Gap of a valence-bond solid of spins 3/2 and 2

An infinite chain repeats the sites A, B, C, D, E, of spins 3/2, 3/2, 3/2, 3/2, 2. H = Σhᵢ has 3P(3) on AB, P(2) + P(3) on BC, 4P(3) on CD, 4P(5/2) + 4P(7/2) on DE and 4P(5/2) + 4P(7/2) on EA, where P(J) projects two neighbours on total spin J. Bound the bulk gap Δ.

All bounds are rounded outwards (lower ones down, upper ones up). The percentage width comes from the printed bounds, as does the percentage after “at least”, which is rounded down.

The ground state Ω has n = 1, 2, 1, 2, 2 spin-½ singlets on AB, BC, CD, DE, EA, which caps J at 2, 1, 2, 3/2, 3/2, and is unique by the AKLT argument. With x = Sᵢ·Sᵢ₊₁:
AB: J = 0, 1, 2, 3 has x = −15/4, −11/4, −3/4, 9/4, so h = (4x + 15)(4x + 11)(4x + 3)/1920
BC: J = 0, 1, 2, 3 has x = −15/4, −11/4, −3/4, 9/4, so h = −(4x + 15)(4x + 11)(x − 3)/360
CD: J = 0, 1, 2, 3 has x = −15/4, −11/4, −3/4, 9/4, so h = (4x + 15)(4x + 11)(4x + 3)/1440
DE, EA: J = 1/2, 3/2, 5/2, 7/2 has x = −9/2, −3, −1/2, 3, so h = −2(2x + 9)(x + 3)(x − 4)/45

Upper bounds. The single mode ΣuᵢSᵢᶻΩ is orthogonal to Ω. Sᵢᶻ raises a bond's total spin J by at most 1, so the bond costs K|uᵢ − uᵢ₊₁|², with K the product of the top J's probability, the mean squared matrix element and the first penalty. Correlations are ⟨SᵢᶻSⱼᶻ⟩ = (Sᵢ+1)(Sⱼ+1)/3 times −n/(n+2) for each bond between.
bond | J: probability | squared element | K | −n/(n+2)
AB | 0: 1/6, 1: 5/12, 2: 5/12 | 2 → 3: 7/20 | 7/16 | −1/3
BC | 0: 3/8, 1: 5/8 | 1 → 2: 2/3 | 5/12 | −1/2
CD | 0: 1/6, 1: 5/12, 2: 5/12 | 2 → 3: 7/20 | 7/12 | −1/3
DE | 1/2: 1/2, 3/2: 1/2 | 3/2 → 5/2: 7/10 | 7/5 | −1/2
EA | 1/2: 1/2, 3/2: 1/2 | 3/2 → 5/2: 7/10 | 7/5 | −1/2
For uᵢ = (−1)ⁱ a cell has energy 339/20 and squared norm 5114/213, so Δ ≤ 0.706. Multiplying uᵢ by 1, −4, −3, 1, −2 on A, B, C, D, E changes these to 2359/80 and 51359/852, so Δ ≤ 0.490. Optimizing a plane wave that alters Ω's matrix-product tensors on 1, 2, 3 sites (20, 81, 304 parameters, 0.2 s) gives Δ ≤ 0.489, 0.454, 0.449 at a phase per cell of π. On 2 sites, waves with Sᶻ = 0, 1, 2 give 0.454, 0.454, 0.959.

On three sites the penalized spins of the two bonds overlap by 6j symbols. The lowest sectors of h₁ + h₂ with several states in which both bonds can be penalized:
sites | total spin | bond spins | overlaps | least nonzero level
ABC | 3/2 | 3 × 2,3 | [[√35/20,1/20]] | (E − 1)(100E² − 400E + 273) = 0, E = (20 − √127)/10
ABC | 5/2 | 3 × 2,3 | [[√10/5,1/5]] | (E − 1)(25E² − 100E + 42) = 0, E = (10 − √58)/5
ABC | 7/2 | 3 × 2,3 | [[√3/2,1/2]] | 1
BCD | 3/2 | 2,3 × 3 | [[√35/20], [1/20]] | (E − 1)(25E² − 125E + 91) = 0, E = (25 − 3√29)/10
BCD | 5/2 | 2,3 × 3 | [[√10/5], [1/5]] | (E − 1)(25E² − 125E + 56) = 0, E = (25 − √401)/10
BCD | 7/2 | 2,3 × 3 | [[√3/2], [1/2]] | 1
CDE | 1 | 3 × 5/2 | [[√2/10]] | 25E² − 200E + 392 = 0, E = (20 − 2√2)/5
CDE | 2 | 3 × 5/2,7/2 | [[3√21/35,√7/35]] | 12/5
CDE | 3 | 3 × 5/2,7/2 | [[9√7/35,√70/35]] | (E − 4)(25E² − 200E + 192) = 0, E = (20 − 4√13)/5
DEA | 1 | 5/2 × 5/2 | [[3/10]] | 14/5
DEA | 2 | 5/2,7/2 × 5/2,7/2 | [[47/70,4√3/35], [4√3/35,1/35]] | (25E² − 130E + 112)(25E² − 270E + 672) = 0, E = (13 − √57)/5
DEA | 3 | 5/2,7/2 × 5/2,7/2 | [[23/35,6√10/35], [6√10/35,1/7]] | 16/5
EAB | 1 | 5/2 × 3 | [[√2/10]] | 14/5
EAB | 2 | 5/2,7/2 × 3 | [[3√21/35], [√7/35]] | (E − 4)(25E² − 175E + 252) = 0, E = (35 − √217)/10
EAB | 3 | 5/2,7/2 × 3 | [[9√7/35], [√70/35]] | (E − 4)(25E² − 175E + 144) = 0, E = (35 − √649)/10
Over all sectors, listed or not, the nonzero levels are at least 0.4768 on ABC; 0.4975 on BCD; 1.1155 on CDE; 1.09 on DEA; 0.9524 on EAB. As H² ≥ Σ(hᵢ + hᵢ₊₁)² − Σhᵢ², and h² is at most its largest weight times h, H² ≥ γH holds with γ, set by CD, equal to 0.4975 + 1.1155 − 4, which is not positive.

Lower bounds. Let εₘ be the least nonzero level of m consecutive terms with open ends. Terms more than 1 apart commute, so their products are ≥ 0, and ‖h‖ ≤ 4. Squaring the block and adding its translates, as Knabe did, then gives Δ ≥ (mεₘ − 4)/(m − 1), which no length below makes positive. More flexibly, a semidefinite program makes Σᵢⱼhᵢhⱼ/(m − |i − j|) − γΣhᵢ/m + Y⊗1 − 1⊗Y ≥ 0 on the block, where Y acts on the excited states of m − 1 terms, within each total spin. Over all translates Y cancels and only distant products are missing, so H² ≥ γH and Δ ≥ γ.
m | largest matrix | εₘ ≥ | its total spin and sites | unknowns in Y | γ | seconds
2 | 4 | 0.4768 | 5/2, ABC | 8 | fails (≈ −1.2) | 0.04
3 | 12 | 0.4206 | 2, ABCD | 95 | 0.235 | 0.2
4 | 40 | 0.4374 | 1, EABCD | 1128 | 0.421 | 1
5 | 160 | 0.4412 | 5/2, ABCDEA | – | not run | 0.3

What mattered at m = 4. Each version of that inequality is limited by a worst block state (uncertified), whose products at distance 0, 1, … add up to about the best γ, in units of its energy. With Y = 0 it has 14, 34, 33, 19% of its energy on successive terms, whereas Y forces equal shares, on average over where the block starts.
version | % of its energy in the leading parts of h | products by distance | γ
Y = 0 | DE(5/2): 32, EA(5/2): 32, AB(3): 19, CD(3): 14, the rest: 3 | 3.8144, −4.2747, 0.4891, 0.0059 | 0.0347
no products beyond distance 1 | BC(2): 26, DE(5/2): 21, EA(5/2): 19, AB(3): 16, the rest: 18 | 3.018, −3.112 | none
full | BC(2): 65, AB(3): 13, CD(3): 9, EA(5/2): 6, the rest: 7 | 1.914, −1.646, 0.147, 0.007 | 0.421

So 0.421 ≤ Δ ≤ 0.449, a width of 6.2% of the upper bound. The bound from the best explicit u above is too high by at least 9.1%.